Borromean windows of AABB and its parts, in Gaussian wells

Particles move in the three-dimensional continuum at zero total momentum, with H = Σkᵢpᵢ² + gΣxᵢⱼ v(rᵢⱼ), p = −i∇ and v(r) = −exp(−r²). Here k = ħ²/2m is 1/4 for A and 1 for B, and x is 0.4 for AA, 1 for AB and 1.6 for BB. Like particles are bosons. For AAB, ABB and AABB, numbered as written, bound the critical g above which H has negative spectrum. Which can be bound while none of their parts is?

Bounds are rounded outwards (lower ones down, upper ones up), which can only narrow a proved window. The table's ratios come from the printed bounds, and are also rounded outwards.

Counting nodes at zero energy shows that p² + gv first binds at g₀ ∈ [2.684, 2.6841]. So a pair binds at g₀(kᵢ + kⱼ)/x, which is in [3.355, 3.356] for AA, [3.355, 3.356] for AB and [3.355, 3.356] for BB.
If the kinetic energy T is at least Σaᵢⱼpᵢⱼ², with each pᵢⱼ conjugate to rᵢⱼ, then H ≥ 0 for g ≤ g₀ min(a/x). The naive shares (kᵢ + kⱼ)/(number of bodies − 1) drop each pair's overall motion, and Hall and Post's (kᵢ + kⱼ)(mᵢ + mⱼ)/Σm do not. Better still, take a simplex with squared edges Dᵢⱼ, put (Dⱼₗ − Dᵢₗ)/2Dᵢⱼ of each spectator's pₗ into pᵢⱼ, match T whenever pᵢ = −pⱼ and the rest vanish, and tune D until a is nearly proportional to x. Shares and their equations are exact rationals, used unrounded, and decimals of a/x are rounded down. In the other direction, a trial state has negative energy above g = ⟨T⟩/⟨−Σxv⟩.

AAB. For AA and AB, the naive a/x = (5/8, 5/8) gives 1.677, and Hall and Post's (10/9, 25/36) gives 1.863. Edges D₁₂ = 25 and D₁₃ = 38 give p₁₂ = (p₁ − p₂)/2 and p₁₃ = (p₁ − p₃)/2 + (13/76)p₂. Matching needs
a₁₂ + 0.2164 a₁₃ ≈ 0.5
(1/4) a₁₂ + 1.4503 a₁₃ ≈ 1.25
so T ≈ 0.3256 p₁₂² + 0.8058 (p₁₃² + p₂₃²). Now a/x ≥ (0.8140, 0.8057), and nothing binds up to 2.162. A Gaussian with ⟨r²⟩ ≈ (2.30, 3.24) has ⟨T⟩ ≤ 1.438 and ⟨Σxv⟩ ≤ −0.4548, so its energy is negative from g = 3.162.

ABB. For AB and BB, the naive a/x = (5/8, 5/8) gives 1.677, and Hall and Post's (25/24, 5/12) gives only 1.118. Edges D₁₂ = 17 and D₂₃ = 22 give p₁₂ = (p₁ − p₂)/2 + (5/34)p₃ and p₂₃ = (p₂ − p₃)/2. Matching needs
(325/289) a₁₂ + (1/4) a₂₃ = 5/4
(242/289) a₁₂ + a₂₃ = 2
so T = (867/1058) (p₁₂² + p₁₃²) + (695/529) p₂₃². Now a/x ≥ (0.8194, 0.8211), and nothing binds up to 2.199. A Gaussian with ⟨r²⟩ ≈ (2.75, 3.46) has ⟨T⟩ ≤ 2.197 and ⟨Σxv⟩ ≤ −0.6855, so its energy is negative from g = 3.205.

AABB. For AA, AB and BB, the naive a/x = (5/12, 5/12, 5/12) gives 1.118, and Hall and Post's (1, 5/8, 1/4) gives only 0.671. Edges D₁₂ = 34, D₁₃ = 52 and D₃₄ = 68 give p₁₂ = (p₁ − p₂)/2, p₁₃ = (p₁ − p₃)/2 + (9/52)p₂ + (2/13)p₄ and p₃₄ = (p₃ − p₄)/2. Matching needs
a₁₂ + 0.4275 a₁₃ ≈ 0.5
(1/4) a₁₂ + 1.5732 a₁₃ + (1/4) a₃₄ ≈ 1.25
1.7101 a₁₃ + a₃₄ ≈ 2
so T ≈ 0.2428 p₁₂² + 0.6016 (p₁₃² + p₁₄² + p₂₃² + p₂₄²) + 0.9712 p₃₄². Now a/x ≥ (0.6069, 0.6016, 0.6069), and nothing binds up to 1.614. A Gaussian with ⟨r²⟩ ≈ (2.07, 2.96, 3.75) has ⟨T⟩ ≤ 2.676 and ⟨Σxv⟩ ≤ −1.132, so its energy is negative from g = 2.364.

Sums of correlated Gaussians (their number and time in brackets) give upper bounds. The last column is the critical g relative to the g at which one of the cluster's pairs first binds, so it is at most 1.
cluster | critical g ≥ | ≤, small basis | ≤, large basis | ratio
AAB | 2.162 | 2.598 (8, 0.1 s) | 2.587 (32, 0.9 s) | [0.644, 0.772]
ABB | 2.199 | 2.638 (8, 0.1 s) | 2.627 (32, 1 s) | [0.655, 0.784]
AABB | 1.614 | 2.051 (10, 0.4 s) | 2.046 (48, 5.9 s) | [0.480, 0.610]
AAB is bound with no bound part for 2.587 < g ≤ 3.355. ABB is bound with no bound part for 2.627 < g ≤ 3.355. AABB is bound with no bound part for 2.046 < g ≤ 2.162.